Electron capture from Be³⁺ (n = 3) into Na¹⁰⁺ (n = 7)

An electron in ℝ³ has H = −½Δ − 11/r_A − 4/r_B in atomic units, with A and B fixed R apart. In ξ = (r_A+r_B)/R and η = (r_B−r_A)/R, the level 7gσ of NaBe¹⁴⁺ has axial angular momentum m = 0, 2 nodes in ξ and 4 nodes in η, and 8hσ has one more in η (the names are those of the united atom). How close do their energies E come for 12 ≤ R ≤ 18?

Bounds are rounded outwards (lower ones down, upper ones up). Percentages and the tables' bounds on the gap come from the printed numbers.

A's n = 7 parabolic state with n₁ = 2, n₂ = 4 has E ≈ −121/98 − 4/R − 84/(11R²) + 2352/(121R³), and B's n = 3 state with n₂ = 0 has E ≈ −8/9 − 11/R + 99/(4R²) − 99/(2R³). To order 1/R these uncertified curves meet at 7/(305/882) = 20.2, and with all their terms at 14.8. Their combinations have 4 + 0 = 4 or 5 nodes in η.

With E = −2p²/R², 2r_Ar_B(H−E) is the sum of X = −∂(ξ²−1)∂ + p²(ξ²−1) − 15Rξ on ξ > 1 and Y = −∂(1−η²)∂ + p²(1−η²) − 7Rη on |η| < 1. Both levels use X's third eigenvalue α, with Y's fifth or sixth β. Those never coincide, so 7gσ and 8hσ can't cross. As α + β grows with p and vanishes at a level, the level is above a trial energy exactly when α + β > 0 there. On Laguerre and Legendre series, X and Y are diagonal plus a sum of squares. Dropping the squares beyond a cut gives exact floors under α and β, and zeroing the coefficients beyond it gives ceilings.
At R = 14.9462 and p = 13.0779, 7gσ has α ≤ −125.1382 and β ≤ 125.1362, so α + β ≤ −0.002, and 8hσ has α ≥ −125.1383 and β ≥ 125.1391, so α + β ≥ 0.0008. In Y, 171.0(1−η²) − 104.6η crests at η = −0.31 with the value 187.0, 61.9 above 7gσ's β ≈ 125.1, so the electron has to tunnel from B to A.

At 14.9462, cuts at N Laguerre and L Legendre terms give:
N | L | 7gσ | 8hσ | apart by at least | time
4 | 15 | [−1.617, −1.526] | [−1.566, −1.490] | overlap | 10 ms
5 | 17 | [−1.556, −1.531] | [−1.532, −1.525] | overlap | 10 ms
5 | 19 | [−1.5336, −1.5311] | [−1.5319, −1.5307] | overlap | 20 ms
6 | 21 | [−1.531338, −1.531259] | [−1.531252, −1.531224] | 0.000007 | 20 ms
6 | 24 | [−1.5312693, −1.5312652] | [−1.5312375, −1.5312335] | 0.0000277 | 20 ms
7 | 24 | [−1.5312661, −1.5312658] | [−1.5312343, −1.5312341] | 0.0000315 | 10 ms

From 12 to 18 the two trade places. The last column has each one's probability (uncertified) of being on B's side of the crest in Y's potential.
R | 7gσ | 8hσ | gap ≤ | on B
12 | [−1.667, −1.666] | [−1.613, −1.612] | 0.055 | >0.99, <0.01
14.943 | [−1.531376, −1.531375] | [−1.531315, −1.531314] | 6.2×10⁻⁵ | 0.93, 0.07
14.945 | [−1.531305, −1.531304] | [−1.531268, −1.531267] | 3.8×10⁻⁵ | 0.76, 0.24
14.9462 | [−1.53126591, −1.53126590] | [−1.53123416, −1.53123415] | 3.18×10⁻⁵ | 0.50, 0.50
14.947 | [−1.531244, −1.531243] | [−1.531210, −1.531209] | 3.5×10⁻⁵ | 0.31, 0.69
14.95 | [−1.531172, −1.531171] | [−1.531103, −1.531102] | 7.0×10⁻⁵ | 0.05, 0.95
18 | [−1.478, −1.477] | [−1.434, −1.433] | 0.045 | <0.01, >0.99

A table says nothing between its rows, but the product RE falls as R grows, by the virial theorem. So on a stretch [x, y] the gap is at least (y × 8hσ's floor at y − x × 7gσ's ceiling at x)/y. For instance,
on [17.49, 18], (17.49×1.484 − 18×1.434)/18 ≥ 0.00795;
on [17.07, 17.49], (17.07×1.491 − 17.49×1.448)/17.49 ≥ 0.00719;
on [16.72, 17.07], (16.72×1.497 − 17.07×1.46)/17.07 ≥ 0.00630;
on [14.94621, 14.94633], (14.94621×1.531265 − 14.94633×1.531231)/14.94633 ≥ 2.17×10⁻⁵;
on [14.94609, 14.94621], (14.94609×1.531269 − 14.94621×1.531234)/14.94621 ≥ 2.27×10⁻⁵;
on [14.94596, 14.94609], (14.94596×1.531273 − 14.94609×1.531238)/14.94609 ≥ 2.16×10⁻⁵;
on [12.2, 12.62], (12.2×1.655 − 12.62×1.592)/12.62 ≥ 0.00792;
on [12, 12.2], (12×1.666 − 12.2×1.606)/12.2 ≥ 0.0326.
113 stretches prove a gap of at least 2.00×10⁻⁵, 161 stretches (3.1 s) prove 2.90×10⁻⁵, and 269 stretches (5.5 s) prove 3.12×10⁻⁵. So the least gap is in [3.12×10⁻⁵, 3.18×10⁻⁵], which fixes it to 1.9%; its top end is 0.0036% of Be³⁺'s n = 3 binding energy.

The slopes of the two series differ by 7/R² − 64.8/R³ + 207/R⁴ = 0.0161 at R = 14.9. With that, Landau–Zener theory (no bound) gives even odds of capture in one passage at the radial speed π(3.18×10⁻⁵)²/(2 ln 2 × 0.0161) = 1.4×10⁻⁷.